Stability against breakup of charges (−3, +2, −2, +3) of masses (3, 1.5, 1.5, 1) in a plane

Four point charges move in a continuous plane, with H = Σ pᵢ²/2mᵢ + Σᵢ<ⱼ qᵢqⱼ/rᵢⱼ and ħ = 1. Particles 1 to 4 have charges −3, +2, −2, +3 and masses 3, 1.5, 1.5, 1. E is the bottom of the spectrum, at zero total momentum. Labels such as 12 name groups of particles. Is there a bound state, and by how much?

All bounds are rounded outwards (lower ones down, upper ones up), with T and the required −V rounded up. Percentages come from the printed numbers and, except the first trial function's, are rounded down.

By the HVZ theorem the continuum starts at the lowest breakup into two fragments. A trial energy proves binding only against lower bounds on those. A fragment with no attraction counts as 0, and a pair with attraction −g/r and ν = 1/mᵢ + 1/mⱼ has −2g²/ν. Triples are bounded below by a verified local energy (Barta) or by their pairs. Upper bounds come from Gaussians or from their own breakups. Rounded outwards:
12: g = 6, ν = 1, energy −72
14: g = 9, ν = 4/3, energy −121.5
23: g = 4, ν = 4/3, energy −24
34: g = 6, ν = 5/3, energy −43.2
123: [−72.109, −72.000], not shown to be below its pair 12
124: [−125.068, −124.459], at least 2.4% below its pair 14
134: [−122.072, −121.632], at least 0.10% below its pair 14
234: [−43.260, −43.200], not shown to be below its pair 34

The breakups are:
fragments | their charges | energy
14 + 23 | 0, 0 | −145.5
124 + 3 | +2, −2 | [−125.068, −124.459]
134 + 2 | −2, +2 | [−122.072, −121.632]
12 + 34 | −1, +1 | −115.2
123 + 4 | −3, +3 | [−72.109, −72.000]
234 + 1 | +3, −3 | [−43.260, −43.200]
13 + 24 | −5, +5 | 0
The lowest is 14 + 23.

A first trial function is exp(−Σ aᵢⱼrᵢⱼ²), with a₁₂ = 0.38, a₁₄ = 71, a₂₃ = 14, a₃₄ = 0.14 and the rest zero. Its kinetic energy is Σaν ≈ (0.38 × 1 + 71 × 4/3 + 14 × 4/3 + 0.14 × 5/3) ≈ 113.9. Each ⟨1/r⟩ is √(2π/Ω), where Ω is the pair's resistance in a network of conductances aᵢⱼ: Ω₁₂ = 1.929, Ω₁₃ = 1.962, Ω₁₄ = 0.01406, Ω₂₃ = 0.07091, Ω₂₄ = 1.936, Ω₃₄ = 1.968. The potential energy is −6 × 1.805 + 6 × 1.790 − 9 × 21.14 − 4 × 9.413 + 6 × 1.802 − 6 × 1.787 ≈ −227.9. The total, about −114.0, is 22% short of −145.500.

Sums of such Gaussians, with every aᵢⱼ locally optimized as a random search adds terms, under a growing cap on their widths, give in ball arithmetic the upper bounds U. Margins are relative, and rounded down.
Gaussians | U | margin below −145.500 | seconds
1 | −114.2 | −21.6% | 0.05
3 | −137.8 | −5.30% | 0.2
8 | −144.7 | −0.550% | 0.4
20 | −150.906 | 3.71% | 1
60 | −152.544 | 4.84% | 2.3
200 | −152.727 | 4.96% | 9.6

U first passes −145.500 with 20 Gaussians. The system is bound, by at least 7.22. A separate splitting of H into triples gives E ≥ −171.20, so the binding energy is at most 25.7.

In the last trial state (⟨1/r⟩ is rounded so as to raise the energy, and ⟨r⟩ is uncertified):
pairs | qᵢqⱼ | ⟨1/r⟩ | ⟨r⟩ | ⟨r⟩ of the pair alone
12 | −6 | 14.325 | 0.160 | 0.0833
13 | +6 | 7.7548 | 0.201 | –
14 | −9 | 23.766 | 0.0890 | 0.0741
23 | −4 | 11.117 | 0.170 | 0.167
24 | +6 | 8.6978 | 0.190 | –
34 | −6 | 9.9754 | 0.195 | 0.139
Its potential energy is thus V ≤ −305.44, and its kinetic energy is found to be T ≤ 99.745/m₁ + 37.695/m₂ + 23.081/m₃ + 78.963/m₄. For other masses the same state, best dilated, gives E ≤ −V²/(4T). That proves binding if it's below each breakup whose fragments don't have opposite charges, since a 1/r tail binds any that do. For example:
change | T | E ≤ | those breakups ≥ | verdict
m₁ × 0.8 | 161.05 | −144.82 | −138.36 (14 + 23) | bound
m₁ × 1.25 | 146.08 | −159.66 | −151.90 (14 + 23) | bound
m₂ × 0.8 | 159.02 | −146.66 | −142.84 (14 + 23) | bound
m₂ × 1.25 | 147.71 | −157.89 | −148.17 (14 + 23) | bound
m₃ × 0.8 | 156.58 | −148.95 | −142.84 (14 + 23) | bound
m₃ × 1.25 | 149.66 | −155.84 | −148.17 (14 + 23) | bound
m₄ × 0.8 | 172.47 | −135.23 | −126.32 (14 + 23) | bound
m₄ × 1.25 | 136.94 | −170.31 | −166.95 (14 + 23) | bound
At the original masses it's enough that −V ≥ 298.15 > √(4 × 152.73 × 145.500). The repulsions add up to at most 98.72 and can only raise thresholds, so they could all be 7.3% stronger.